Replacing the long-range repulsion in a C₈H₄ hydrocarbon with two triangles and one hexagon by a short-range lower bound

The molecule is C₈H₄, with the SMILES C1=C2C=C3C=C3C=C12. Its eight carbons, numbered in that order, have one π orbital each, and the 10 bonds are 1–2–…–8, 1–8, 2–8 and 4–6. The Hamiltonian is H = −Σ tᵢⱼhᵢⱼ + U Σ nᵢ↑nᵢ↓ + Σ Vᵢⱼ(nᵢ − 1)(nⱼ − 1), where hᵢⱼ = Σσ (c†ᵢσ cⱼσ + h.c.) hops along a bond. The hopping tᵢⱼ is 2.2 eV on 2–8 and 4–6, and 2.4 eV on the other bonds, with U = 11.26 eV. The geometry is idealized as flat, with bonds of 1.4 Å and regular rings. The last sum has each pair of atoms once. At r Å apart, Vᵢⱼ is Ohno's form U/√(1 + (Ur/14.4)²) rounded to 0.01 eV, which at the shortest distances gives 7.59 eV at 1.40 Å, 5.25 eV at 2.425 Å and 4.68 eV at 2.80 Å.

E₀ is the lowest energy of this finite Pariser–Parr–Pople model with eight π electrons. How much of the repulsion can a short-range model keep, while staying below it as an operator?

Bounds are rounded outwards (lower ones down, upper ones up), and the uniform repulsion W is rounded down. Errors come from the printed numbers.

Up to one-body terms the repulsion is ½Σᵢⱼ Vᵢⱼnᵢnⱼ, with Vᵢᵢ = U. Its rows for inequivalent atoms are:
atom 1: 11.26, 7.59, 4.68, 3.67, 2.87, 3.67, 4.68, 7.59
atom 2: 7.59, 11.26, 7.59, 5.25, 3.67, 4.68, 5.25, 7.59
atom 3: 4.68, 7.59, 11.26, 7.59, 4.68, 5.25, 4.68, 5.25

Put xᵢ = nᵢ − ρᵢ, with ρ = (1.08, 0.83, 1.26, 0.83, 1.08, 0.83, 1.26, 0.83) rounded from the symmetry-averaged density of H's numerical ground state, so that Σxᵢ = 0; all eigenvalues below are on such neutral vectors. If V − W is positive semidefinite on them, dropping ½x·(V − W)x can only lower the energy. This is Onsager's argument, and it leaves the repulsion W and a one-body potential. The simpler model's ground state, tried in the full H, also gives an upper bound. A uniform on-site W can be as large as V's least eigenvalue, 1.900 eV, whose charge pattern is (0.00, 0.41, −0.41, 0.41, 0.00, −0.41, 0.41, −0.41). With W = 1.9 eV, the dropped term's mean in H's numerical ground state is spread over V's eigenvectors as follows.

eigenvalue v | ⟨x²⟩ along it | ½(v − 1.9)⟨x²⟩
1.900 | 0.7295 | 0.000
2.418 | 0.6500 | 0.168
3.100 | 0.5095 | 0.306
3.105 | 0.5582 | 0.336
5.745 | 0.3772 | 0.725
8.920 | 0.2083 | 0.731
14.205 | 0.1524 | 0.938

A small semidefinite program then chooses, for each of three ranges, a W that is positive semidefinite on neutral vectors and makes that mean nearly least, and V − W ⪰ 0 is checked exactly after rounding. The table has one entry of each symmetry class where some W isn't 0.

atom or pair | V | W on-site | W up to one bond | W up to two bonds
1 | 11.26 | 4.14 | 8.38 | 8.38
2 | 11.26 | 1.67 | 6.00 | 6.57
3 | 11.26 | 2.29 | 2.14 | 6.57
1–2 | 7.59 | 0 | 3.92 | 3.92
2–3 | 7.59 | 0 | 0.98 | 2.91
2–8 | 7.59 | 0 | 2.91 | 2.91
1–3 | 4.68 | 0 | 0 | 0.99
2–4 | 5.25 | 0 | 0 | 0.57
2–7 | 5.25 | 0 | 0 | 0.57

Each interacting model's energy is certified by Cholesky factorization in every spin sector, in about 2.5 s. The best determinant found gives −17.737 eV, which is 1.029 eV above the last row's upper bound. Errors are measured from that bound, as shares of this correlation energy.

W | largest eigenvalue of V − W | dropped term's mean in H's state | Σ⟨nᵢ↑nᵢ↓⟩ in the simpler model | E₀ ≥ | E₀ ≤ | lower bound's error
none (Hartree) | 14.21 | 6.230 | 2.03 | −25.994 | −17.334 | 702%
uniform on-site | 12.31 | 3.204 | 1.87 | −22.442 | −18.118 | 357%
on-site | 11.49 | 2.475 | 1.80 | −21.582 | −18.306 | 274%
up to one bond | 5.33 | 0.867 | 1.77 | −19.702 | −18.686 | 91%
up to two bonds | 0.31 | 0.081 | 1.74 | −18.849 | −18.766 | 8.1%
all of V | 0.00 | 0.000 | 1.73 | −18.767 | −18.766 | –

Cutting V off in the fluctuations x, while keeping the one-body potential, isn't safe. Taking U alone or U and the bonds' Vᵢⱼ as W leaves least eigenvalues of −9.36 and −12.68 eV in V − W, and gives energies of about −9.833 and −20.861 eV, the first of which is above E₀.